A parabolic quantum dot with Rashba coupling in a magnetic field

An electron in the continuum plane has H = ½π² + 2r² + ½(σ_xπ_y − σ_yπ_x) + ½σ_z, with π = p + 1.5(−y, x) for a field B = 3, Pauli matrices σ and ħ = m = e = 1. Enclose E, the lowest level with J = L_z + σ_z/2 = −5/2.

Bounds, including intermediate ones, are rounded outwards (lower ones down, upper ones up). Relative gaps and percentages come from the printed numbers.

The Fock–Darwin frequencies are Ω = √(4 + 2.25) = 2.5 and Ω ± B/2 = 4 and 1. With n₊ and n₋ circular quanta, L_z = n₊ − n₋ and the energy is 2.5 + 4n₊ + n₋ + ½σ_z. The coupling raises n₊ while turning ↑ to ↓, with the squared element (0.5·4)²(n₊ + 1)/2.5 = 1.6(n₊ + 1), and raises n₋ while turning ↓ to ↑, with 0.1(n₋ + 1). The sector is a chain with energies aᵢ and bonds bᵢ from i to i + 1:
i | n₊, n₋, spin | aᵢ | bᵢ²
0 | 0, 2, ↓ | 4 | 0.3
1 | 0, 3, ↑ | 6 | 1.6
2 | 1, 3, ↓ | 9 | 0.4
3 | 1, 4, ↑ | 11 | 3.2
4 | 2, 4, ↓ | 14 | 0.5
5 | 2, 5, ↑ | 16 | 4.8
6 | 3, 5, ↓ | 19 | 0.6

Read as a gauge field, the coupling costs 0.25, and the diamagnetic inequality gives H ≥ 2 − 0.25 − 0.5 = 1.25. Completing a square on each mode instead leaves 2.5 + 0.5 − 0.4 for ↑ and 2.5 − 0.5 − 0.1 for ↓, so H ≥ 1.9.

Cutting the chain gives upper bounds. For lower bounds, Cauchy–Schwarz trades each bond b of the tail for shifts −w and −b²/w of its two sites. If the tail then stays above ε, there are at most as many levels below ε as negative pivots dᵢ = aᵢ − ε − bᵢ²/dᵢ₊₁.

Keep 3 sites, with w alternating between 0.059 and 0.32 from b₂ on. Site 3 becomes 11 − 0.32 − 0.4/0.059 ≥ 3.90033, and site 4 becomes 14 − 0.059 − 3.2/0.32 ≥ 3.94100. Every two sites these rise by 3.3 and 0. At ε = 3.83772:
  d₂ = 5.16228 − 0.059 ≈ 5.10328
  d₁ = 2.16228 − 1.6/5.10328 ≈ 1.848756
  d₀ = 0.16228 − 0.3/1.848756 ≈ 0.0000087
With no negative pivots, E ≥ 3.83772. The plain cut at ε = 3.83802 has
  d₂ = 5.16198
  d₁ = 2.16198 − 1.6/5.16198 ≈ 1.8520214
  d₀ = 0.16198 − 0.3/1.8520214 ≈ −0.0000052
With one negative pivot, E ≤ 3.83802.

Keep 5 sites, with w alternating between 0.043 and 0.32 from b₄ on. Site 5 becomes 16 − 0.32 − 0.5/0.043 ≥ 4.052093023, and site 6 becomes 19 − 0.043 − 4.8/0.32 ≥ 3.957000000. Every two sites these rise by 2.7 and 0. At ε = 3.837730811:
  d₄ = 10.162269189 − 0.043 ≈ 10.11927
  d₃ = 7.162269189 − 3.2/10.11927 ≈ 6.8460408
  d₂ = 5.162269189 − 0.4/6.8460408 ≈ 5.103841258
  d₁ = 2.162269189 − 1.6/5.103841258 ≈ 1.8487798152
  d₀ = 0.162269189 − 0.3/1.8487798152 ≈ 0.00000000068
With no negative pivots, E ≥ 3.837730811. The plain cut at ε = 3.837730868 has
  d₄ = 10.162269132
  d₃ = 7.162269132 − 3.2/10.162269132 ≈ 6.8473788296
  d₂ = 5.162269132 − 0.4/6.8473788296 ≈ 5.103852618184
  d₁ = 2.162269132 − 1.6/5.103852618184 ≈ 1.848780455956
  d₀ = 0.162269132 − 0.3/1.848780455956 ≈ −0.000000000083
With one negative pivot, E ≤ 3.837730868.

In exact arithmetic, with gaps relative to the oscillator energy 2.5:
sites | first w | lower | upper | relative gap | seconds
1 | 0.17 | 3.82 | 4.01 | 0.076 | 0.03
2 | 0.32 | 3.837 | 3.860 | 0.0092 | 0.04
3 | 0.059 | 3.83772 | 3.83802 | 1.2e-4 | 0.04
4 | 0.32 | 3.837730 | 3.837744 | 5.6e-6 | 0.04
5 | 0.043 | 3.837730811 | 3.837730868 | 2.3e-8 | 0.04

The eigenstate's weights on sites 0 to 4 are about 0.9147, 0.0803, 0.0049, 4.2e-5 and 1.3e-6 (uncertified). They give ⟨σ_z⟩ ≈ −0.839. Second-order perturbation theory from site 0 gives 4 − 0.3/2 ≈ 3.8500, which is above the best upper bound by 0.49% of 2.5.

The lowest level at six values of J:
J | without the coupling | lower | upper
3/2 | 7 | 6.16208 | 6.16209
1/2 | 3 | 2.53553 | 2.53554
−1/2 | 2 | 1.94250 | 1.94251
−3/2 | 3 | 2.88861 | 2.88862
−5/2 | 4 | 3.83773 | 3.83774
−7/2 | 5 | 4.78938 | 4.78939
Of these, J = −1/2 is the lowest. Any other J has n₊ ≥ 2 or n₋ ≥ 4, so its quanta carry at least 4. Completing squares with a share 0.3 of that energy absorbs the coupling, and leaves at least 2.5 + 0.7·4 + min(0.5 − 0.4/0.3, −0.5 − 0.1/0.3) ≥ 4.466, so J = −1/2 is the ground state.